Bounds from concavity in the Kondo–Heisenberg model on the frustrated diamond chain at n = 2/3

Spin-½ electrons move on an infinite one-dimensional lattice with sites A, B and C in each cell. Each site i also has a localized spin ½, labelled i′. Each cell's bonds, with the far end's cell offset in brackets, are of two types:
  α (sides): A–B, A–C, B–A(1), C–A(1), with t = 1
  β (short diagonals): B–C, with t = −1
Coordination numbers are 4 for A, and 3 for B and C.

  H = Σ_bonds [−t T_ij + J′ S_i′·S_j′] + Σ_sites J_K S_i·S_i′,

with T_ij = Σ_σ (c†_iσ c_jσ + h.c.), n_i = n_i↑ + n_i↓ and S_i the spin at i. Here J′ = 0.5 and J_K = 6. There are n = 2/3 electrons per site, or 2 per cell, and e is the ground-state energy per site. Let x = −1 be the hopping on the β bonds. What do energy bounds at other values of x prove about w = ⟨∂H/∂x⟩ per site, in any ground state at x = −1?

Bounds on e and w are rounded outwards (lower ones down, upper ones up). Gaps come from the printed numbers.

Here w = −(1/3)⟨T_ij on β bonds⟩, averaged over equivalent terms. The ground state at x = −1 is a trial state at any other x, so e(x) ≤ e(−1) + (x + 1)w. A lower bound at a larger x therefore limits w from below, and one at a smaller x from above.

Lower bounds come from Anderson's argument. In a symmetry-averaged state equivalent terms have equal means, so one cell of H − μ Σ n_i has the same mean as any cluster operator h with the same total coefficient for each type of term. That mean is at least the lowest level of h over all particle numbers. The equivalent sites are B ~ C. The coefficients are optimized on the sites A0 B0 C0, and then on B0 C0 A1 B1 C1, in 0.4 s a point. Sites are named by position, so B1 is site B of cell 1. Upper bounds are from matrix-product states of bond dimension up to 56. The gap between the two is given relative to the energy that the upper bound gains over uncorrelated sites, filled at random so as to minimize just the on-site terms.

At x = −1, with sites numbered from 1 as listed, the coefficients on three sites, at μ = −3.57, round to
  h = −4(T_12 + T_13)/2 + T_23 + 6 S_1·S_1′ + 12(S_2·S_2′ + S_3·S_3′)/2 + 2(S_1′·S_2′ + S_1′·S_3′)/2 + 0.5 S_2′·S_3′ + 3.57 n_1 + 7.14(n_2 + n_3)/2.
With 0, 1, 2, … electrons the lowest levels are about −0.88, −3.28, −4.053, −4.054, 3.10, 10.92, 20.54. The proved minimum gives e ≥ [−4.0538 − 3.57 × 2]/3 ≥ −3.732.

At x = −2, the coefficients on three sites, at μ = −3.46, round to
  h = −4(T_12 + T_13)/2 + 2 T_23 + 6 S_1·S_1′ + 12(S_2·S_2′ + S_3·S_3′)/2 + 2(S_1′·S_2′ + S_1′·S_3′)/2 + 0.5 S_2′·S_3′ + 3.46 n_1 + 6.92(n_2 + n_3)/2.
The levels are about −0.88, −3.70, −4.727, −4.728, 1.91, 9.72, 19.88. The proved minimum gives e ≥ [−4.7280 − 3.46 × 2]/3 ≥ −3.883.

The table's other lower bounds, including all those on 5 sites, come from separate certificates that are not shown. Unless stated otherwise, what follows uses the better lower bound in each row.
x | lower bound, 3 sites | lower bound, 5 sites | upper bound | uncorrelated sites | gap
−4 | −4.355 | −4.292 | – | – | –
−3 | −4.099 | −4.017 | – | – | –
−2 | −3.883 | −3.779 | −3.707 | −3.000 | 10%
−1.5 | −3.797 | −3.681 | – | – | –
−1 | −3.732 | −3.601 | −3.528 | −3.000 | 14%
−0.75 | −3.707 | −3.569 | – | – | –
−0.5 | −3.690 | −3.545 | −3.482 | −3.000 | 13%
−0.25 | −3.679 | −3.527 | – | – | –
0 | −3.674 | −3.517 | – | – | –

The chords from x = −1 are:
  to −4: w ≤ (−3.528 + 4.292)/3 ≤ 0.255
  to −3: w ≤ (−3.528 + 4.017)/2 ≤ 0.245
  to −2: w ≤ (−3.528 + 3.779) ≤ 0.251
  to −1.5: w ≤ (−3.528 + 3.681)/0.5 ≤ 0.306
  to −0.75: w ≥ (−3.569 + 3.528)/0.25 ≥ −0.164
  to −0.5: w ≥ (−3.545 + 3.528)/0.5 ≥ −0.034
  to −0.25: w ≥ (−3.527 + 3.528)/0.75 ≥ 0.001
  to 0: w ≥ (−3.517 + 3.528) ≥ 0.011
So 0.011 ≤ w ≤ 0.245, from x = 0 and −3. The trial state has 0.133 (uncertified). With three sites the range is −0.146 to 0.276. The short chord to −0.75 is not the best, and over so small a step the gap 0.073 amounts to 0.29 in w.

At x = −2 the best chords go to −0.75 and −4: w ≥ (−3.569 + 3.707)/1.25 ≥ 0.110 and w ≤ (−3.707 + 4.292)/2 ≤ 0.293, against 0.214 in the trial state.
At x = −0.5 the best chords go to 0 and −2: w ≥ (−3.517 + 3.482)/0.5 ≥ −0.070 and w ≤ (−3.482 + 3.779)/1.5 ≤ 0.198, against 0.063 in the trial state.
These two ranges overlap, so they do not prove that w changes at all. Concavity also fills in the table: e(−0.875) is at least the average of −3.601 and −3.569, so at least −3.585, and at most −3.528 + 0.125 × (0.245) ≤ −3.497.